Freezing one spin at a time: a lower bound for a C₁₄H₁₄ dication with one hexagon in the Hubbard model

The neutral parent is C₁₄H₁₄, with the SMILES [CH2]C=CC(=Cc1ccccc1)C([CH2])=C. Its 14 carbons, numbered in that order, have one π orbital each, and the 14 bonds are 1–2–…–11, 12–13, 4–12, 6–11 and 12–14. The Hamiltonian is H = −t Σ hᵢⱼ + U Σ nᵢ↑nᵢ↓, where hᵢⱼ = Σσ (c†ᵢσ cⱼσ + h.c.) hops along a bond. Here t = 1 and U = 4, so energies are in units of t.

We bound E₀, the lowest energy of this finite lattice model with 12 π electrons, from below using only 14×14 matrices.

Bounds are rounded outwards (lower ones down, upper ones up), unless marked “about”. Gaps and percentages come from the printed numbers.

The Hückel levels are ±2.236, ±1.970, ±1.414, ±1.286, ±1, ±0.684 and 0 (twice), so 12 free electrons close a shell below a gap of 0.684. Minimizing the one-body part and the interaction separately gives about −17.18. From above, the best determinant found, with Sᶻ = 1, gives −8.096 and a matrix-product state of bond dimension 200 gives E₀ ≤ −10.019, a correlation energy of 1.923.

Every multiplet has a state with six electrons of each spin. Write H = H↑ + H↓, where H↑ has the up spins' one-body terms and half of the interaction. The down electrons don't move in H↑ (a Falicov–Kimball model), so its minimum is found by freezing them on six atoms, raising those by 2, and filling the lowest six levels. H↓ has the same minimum. There are 3,003 patterns, in 1,355 symmetry classes, and all were bounded in interval arithmetic in 0.1 s. These are the lowest eight and the highest two. A bond is cut if just one of its ends holds a frozen electron.

frozen on | equivalent patterns | bonds cut | moving electrons there | energy ≥
{1, 3, 7, 9, 13, 14} | 2 | 9 | 0.82 | −5.8051
{1, 3, 7, 11, 13, 14} | 1 | 9 | 0.82 | −5.8010
{1, 5, 7, 11, 13, 14} | 1 | 9 | 0.81 | −5.8007
{1, 3, 4, 8, 13, 14} | 2 | 8 | 0.79 | −5.7962
{1, 3, 8, 10, 13, 14} | 1 | 9 | 0.80 | −5.7955
{1, 3, 5, 7, 13, 14} | 2 | 9 | 0.87 | −5.7884
{1, 5, 7, 9, 13, 14} | 2 | 9 | 0.82 | −5.7822
{1, 3, 5, 9, 13, 14} | 1 | 9 | 0.88 | −5.7740
{5, 6, 7, 8, 11, 12} | 2 | 6 | 1.00 | −4.5319
{4, 5, 6, 7, 8, 11} | 2 | 4 | 1.06 | −4.5247

With {1, 3, 7, 9, 13, 14} frozen, the filled levels are −1.999, −1.567, −0.826, −0.732, −0.642 and −0.039, and the next is 0.848. Before rounding, the filled levels add up to the table's first energy, so E₀ ≥ 2×(−5.8051) = −11.6102. That closes 78% of the distance from −17.18 to the upper bound and leaves 83% of the correlation energy.

Nothing yet makes the frozen and the moving electrons share one density, as the two spins do at Sᶻ = 0 in any multiplet. Adding Σ wᵢ(nᵢ↑ − nᵢ↓) to H↑ and subtracting it from H↓ leaves H unchanged, and keeps the halves mirror images. A moving electron now pays wᵢ and a frozen one −wᵢ. The table gives mean densities per spin and atom for the pattern above, each rounded on its own, and tuned values of w, with w₁ = 0.

equivalent atoms | frozen | moving | trial state | w
1 | 1 | 0.11 | 0.46 | 0
2 | 0 | 0.78 | 0.46 | 0.12
3 | 1 | 0.15 | 0.41 | 0.05
4 | 0 | 0.57 | 0.44 | 0.14
5 | 0 | 0.53 | 0.40 | 0.04
6 | 0 | 0.63 | 0.45 | 0.17
7, 11 | 1/2 | 0.34 | 0.46 | 0.09
8, 10 | 0 | 0.72 | 0.47 | 0.13
9 | 1 | 0.19 | 0.45 | 0.12
12 | 0 | 0.73 | 0.37 | 0.17
13, 14 | 1 | 0.10 | 0.35 | −0.05

lowest patterns now | bonds cut | filled levels' sum ≥ | Σw over the pattern | energy ≥
{5, 7, 8, 10, 11, 12} | 9 | −4.7616 | 0.65 | −5.4116
{1, 4, 6, 7, 9, 10} | 9 | −4.7615 | 0.65 | −5.4115
{1, 7, 8, 10, 11, 12} | 8 | −4.7993 | 0.61 | −5.4093
{2, 3, 5, 9, 12, 13} | 8 | −4.9577 | 0.45 | −5.4077
{1, 2, 6, 7, 9, 10} | 6 | −4.7772 | 0.63 | −5.4072
{1, 5, 7, 8, 10, 11} | 7 | −4.9259 | 0.48 | −5.4059

So E₀ ≥ 2×(−5.4116) = −10.8232, and the gap shrinks by 49%, to 42% of the correlation energy. For other U and electron numbers N the same steps give:

U | N | a lowest pattern at w = 0 | bonds cut | E₀ ≥ | with tuned w | E₀ ≤ (determinant)
−4 | 12 | {2, 4, 6, 8, 10, 12} | 13 | −33.086 | −32.754 | −30.221
0.5 | 12 | {1, 3, 5, 7, 13, 14} | 9 | −16.196 | −15.931 | −15.842
2 | 12 | {1, 3, 5, 7, 13, 14} | 9 | −13.781 | −13.015 | −11.884
8 | 12 | {1, 2, 8, 10, 13, 14} | 7 | −9.543 | −8.821 | −5.496
16 | 12 | {1, 2, 8, 10, 13, 14} | 7 | −8.289 | −7.614 | −4.509
4 | 10 | {1, 2, 5, 13, 14} | 5 | −13.052 | −11.845 | −9.294
4 | 14 | {1, 3, 5, 7, 9, 11, 12} | 14 | −9.290 | −9.290 | −6.503